Two-sided bounds on the π ionization energies of 3-chloropyridine

3-Chloropyridine, C₅H₄ClN, is the planar ring N–CH–C(Cl)–CH–CH–CH, numbered 1 to 6 in that order, with Cl7 on C3. The ring atoms lie on a circle in the yz plane, with z pointing from its centre to N1 and numbers increasing from +z towards +y, and outside bonds are radial. It has N1–C2 = 1.33, C2–C3 = 1.40, C3–C4 = 1.40, C4–C5 = 1.40, C5–C6 = 1.40, C6–N1 = 1.33, C3–Cl7 = 1.74 and C–H = 1.09 Å. Ĥ is the Coulomb Hamiltonian of 8 π electrons (50 more are frozen) in 7 orbitals: π₁² π₂² π₃² π₄² of Hartree–Fock (RHF) in cc-pVDZ, and the 3 virtual π combinations closest to the STO-3G space. Its rounded integrals define a finite-basis problem, not the continuum one. Energies are in eV, with totals counted from E(RHF) = −705.631 Eh. The Fock levels are π₁ −15.48 (21% on C3), π₂ −13.40 (65% on Cl7), π₃ −10.57 (35% on C4), π₄ −9.46 (24% each on C3 and C6), π₅ 5.35 (35% on C4), π₆ 5.63 (32% on C2) and π₇ 11.67 (18% each on C5 and C6). Percentages are uncertified weights of orbitals on atoms and, below, of vectors in excitations i → a of the RHF determinant (only the largest are listed).

ψ is the lowest of 490 ¹A′ states (in Cs). Bound the vertical ionization energies I₁ ≤ I₂ ≤ …, counted within each symmetry, to ²A″ states of C₅H₄ClN⁺ in the same orbitals, with trial spaces of up to n + 1 holes and n particles (1h, 2h1p, …) and sharp floors under higher levels. Bounds are rounded outwards. Widths are taken from the printed bounds; other table entries, intermediate steps and diagnostics use unrounded values.

As exceptions, the intervals for I + ε and comparisons between bounds come from the printed numbers. In the tables, the Ritz value θ₁ is an upper bound, and so is rounded up.

A converged Temple bound fixes ψ's energy at −1.9408. Counted from there, Ritz values θ_j are upper bounds on I_j. Let W be the Gram matrix of their residuals, with W₁₁ = σ₁². Let β_m be level m + 1, rounded down after an untimed diagonalization and proved by a Cholesky factorization, so that I_(m+1) ≥ β_m. If θ_m < β_m, the eigenvalues of the m×m matrix θ_j δ_jk − W_jk/√((β_m − θ_j)(β_m − θ_k)) are lower bounds on I₁ to I_m (Lehmann; Temple for m = 1).

²A″ has 784 states, beginning with 91% π₄ hole, 89% π₃ hole, 79% π₂ hole and 66% π₁ hole, and β₁ = 10.53, β₂ = 12.84 and β₃ = 14.20. The bare π₄ hole has θ = 9.456 + 1.941, and 25% of its variance is from 2h1p terms; its largest part is 11% π₃² π₄ → π₅². At 3h2p, θ₁ = 9.649, θ₂ = 10.613, W₁₁ = 2.903, W₂₂ = 3.043 and |W₁₂| = 0.2185. Temple gives I₁ ≥ 9.649 − 2.903/(10.53 − 9.649) ≈ 6.35. For m = 2 the diagonal is 9.649 − 2.903/3.191 = 8.74 and 10.613 − 3.043/2.227 = 9.25, and the coupling 0.2185/√(3.191×2.227) = 0.0820, so I₁ ≥ 8.72 and I₂ ≥ 9.25.
space | size | ms | θ₁ | σ₁ | I₁ ≥ (m = 1) | I₁ ≥ (m = 2) | I₁ ≥ (m = 3) | I₂ without β₁ | I₃ without β₂
1h | 4 | 3 | 11.40 | 6.10 | – | −102 | – | [−14.38, 12.51] | ≤ 15.35
2h1p | 52 | 3 | 10.77 | 5.22 | – | −9.88 | – | [−2.31, 11.65] | ≤ 14.37
3h2p | 244 | 6 | 9.65 | 1.70 | 6.35 | 8.72 | 8.80 | [9.35, 10.62] | [9.78, 12.98]
4h3p | 540 | 21 | 9.61 | 1.09 | 8.31 | 9.22 | 9.29 | [10.25, 10.56] | [11.27, 12.91]
5h4p | 732 | 52 | 9.5753 | 0.137 | 9.5555 | 9.5694 | 9.5711 | [10.5302, 10.5330] | [12.810, 12.849]
6h5p | 780 | 76 | 9.5751 | 0.0842 | 9.5676 | 9.5728 | 9.5735 | [10.5322, 10.5329] | [12.826, 12.849]
At 5h4p, m = 3 is 4.7 times as tight as Temple.

The best bounds, including those from β, compare with Koopmans' theorem (ε is the Fock level, as rounded) as follows, for the distinct tabulated levels enclosed to within 2 eV:
state | largest part | I | width/I | Koopmans' −ε | I + ε
1 ²A″ | 91% π₄ hole | [9.5735, 9.5751] | 0.017% | 9.46 | [0.1135, 0.1151]
2 ²A″ | 89% π₃ hole | [10.5322, 10.5329] | 0.0066% | 10.57 | [−0.0378, −0.0371]
3 ²A″ | 79% π₂ hole | [12.84, 12.849] | 0.070% | 13.40 | [−0.560, −0.551]